A particle in an undecomino with one partition

A · · ·
B C D ·
E F G H
I J K ·

A to K are unit squares. A wall of zero thickness stands between E and I. Bound the lowest eigenvalue λ of the continuum −∇² in the lettered region, with ψ = 0 on its walls. Then bound the probabilities of some well-occupied squares.

Bounds, including those on probabilities, are rounded outwards (lower ones down, upper ones up). Gaps and the probabilities' ranges come from the printed bounds.

Enlarging the region lowers λ, so the enclosing 4×4 box gives λ ≥ π²(1/16 + 1/16) ≥ 1.233. Rounding it into a disc of the same area 11 also lowers it (Faber–Krahn), so λ ≥ 2.4048²π/11 ≥ 1.651. Along a wall-to-wall chord of length ℓ, the kinetic energy is at least π²/ℓ² per unit probability. Summed over the axis-parallel chords through a point, 1/ℓ² is 1/16 + 1/9 = 25/144 in E, F and G; 1/9 + 1/9 = 2/9 in B, C, D, J and K; 1/16 + 1 = 17/16 in H; 1/9 + 1 = 10/9 in A and I. So λ ≥ 25π²/144 ≥ 1.713.

The inscribed 3×2 rectangle BCDEFG gives λ ≤ 13π²/36 ≤ 3.565. A better trial state mixes the normalized ground states of three rectangles, each extended by zero: u₁ on BCDEFG (3×2, level 3.565), u₂ on CDFGJK (2×3, level 3.565) and u₃ on EFGH (4×1, level 10.49). Where they overlap, (∫uᵢuⱼ, ∫∇uᵢ·∇uⱼ) is (0.656, 1.44) for u₁u₂; (0.534, 1.65) for u₁u₃; (0.607, 1.05) for u₂u₃. These are rounded to the safe side, and ψ = 9u₁ + 10u₂ + u₃ has ∫ψ² ≥ 321.832 and ∫|∇ψ|² ≤ 965.655, so λ ≤ 3.001.

Hersch's method gives each shared edge its own number p, and adds p∫ψ² over that edge to the energy on one side and −p∫ψ² on the other, which changes nothing in total. Each square then separates into intervals with these Robin coefficients at their ends (∞ at walls), and λ is at least the lowest square's level. The table gives each interval's two coefficients and its ground state, with rounded constants and coordinates measured within the square, and adds up the exact levels, each rounded down.

square | x ends: ground state | y ends: ground state | level ≥
A | (∞, ∞): sin(πx) | (−2.7, ∞): sinh(2.67(1−y)) | 9.869 − 7.153 = 2.716
B | (∞, −0.4): sin(1.26x) | (−0.4, 2.7): sin(0.822(1−y) + 0.30) | 1.598 + 0.676 = 2.274
C | (0.4, 0.3): cos(0.812x − 0.46) | (−0.4, ∞): sin(1.26(1−y)) | 0.659 + 1.598 = 2.257
D | (−0.3, ∞): sin(1.35(1−x)) | (−0.8, ∞): sin(0.759(1−y)) | 1.829 + 0.576 = 2.405
E | (∞, −1.2): sinh(0.790x) | (∞, 0.4): sin(1.79y) | −0.625 + 3.206 = 2.581
F | (1.2, 0.3): cos(1.10x − 0.83) | (0.8, 0.4): cos(1.03y − 0.66) | 1.203 + 1.061 = 2.264
G | (−0.3, 2.7): sin(0.927(1−x) + 0.33) | (0.8, 0.8): cos(1.19y − 0.59) | 0.859 + 1.407 = 2.266
H | (−2.7, ∞): sinh(2.67(1−x)) | (∞, ∞): sin(πy) | −7.153 + 9.869 = 2.716
I | (∞, −2.7): sinh(2.67x) | (∞, ∞): sin(πy) | −7.153 + 9.869 = 2.716
J | (2.7, 0.3): sin(1.33x + 0.46) | (∞, −0.8): sin(0.759y) | 1.777 + 0.576 = 2.353
K | (−0.3, ∞): sin(1.35(1−x)) | (∞, −0.8): sin(0.759y) | 1.829 + 0.576 = 2.405

Hence λ ≥ 2.257, set by C. Subdividing tightens this. Each row below uses the optimal p on its grid for the lower bound, and Rayleigh–Ritz with piecewise biquadratic functions for the upper one. Graded parts grow as 1:3:5:… from both ends.

parts per side | numbers p | functions | lower | upper | gap/upper | time
1 | 13 | 27 | 2.312 | 2.568 | 10% | 7 ms
2 equal | 70 | 141 | 2.370 | 2.529 | 6.3% | 20 ms
4 equal | 316 | 633 | 2.426 | 2.512 | 3.4% | 40 ms
8 equal | 1336 | 2673 | 2.460 | 2.503 | 1.7% | 0.1 s
8 graded | 1336 | 2673 | 2.478 | 2.498 | 0.80% | 0.1 s
16 graded | 5488 | 10977 | 2.4900 | 2.4959 | 0.24% | 0.7 s

The certificate's 2.257 closes 69% of the gap between the chords' 1.713 and the upper bound 2.4959.

Add a potential ±v where the ground state has probability P. As a trial state it gives λ(±v) ≤ λ ± vP, so with λ ≤ 2.4959, Hersch's lower bounds on λ(+v) and λ(−v) confine P.

place | v | λ(+v) ≥ | λ(−v) ≥ | proved range of P | best trial state
F | 0.5 | 2.6542 | 2.3094 | 31.6% to 37.3% | 34.5%
G | 0.5 | 2.5850 | 2.3767 | 17.8% to 23.9% | 20.8%
C | 1 | 2.6239 | 2.3171 | 12.8% to 17.9% | 15.3%
J | 1 | 2.5536 | 2.4013 | 5.7% to 9.5% | 7.4%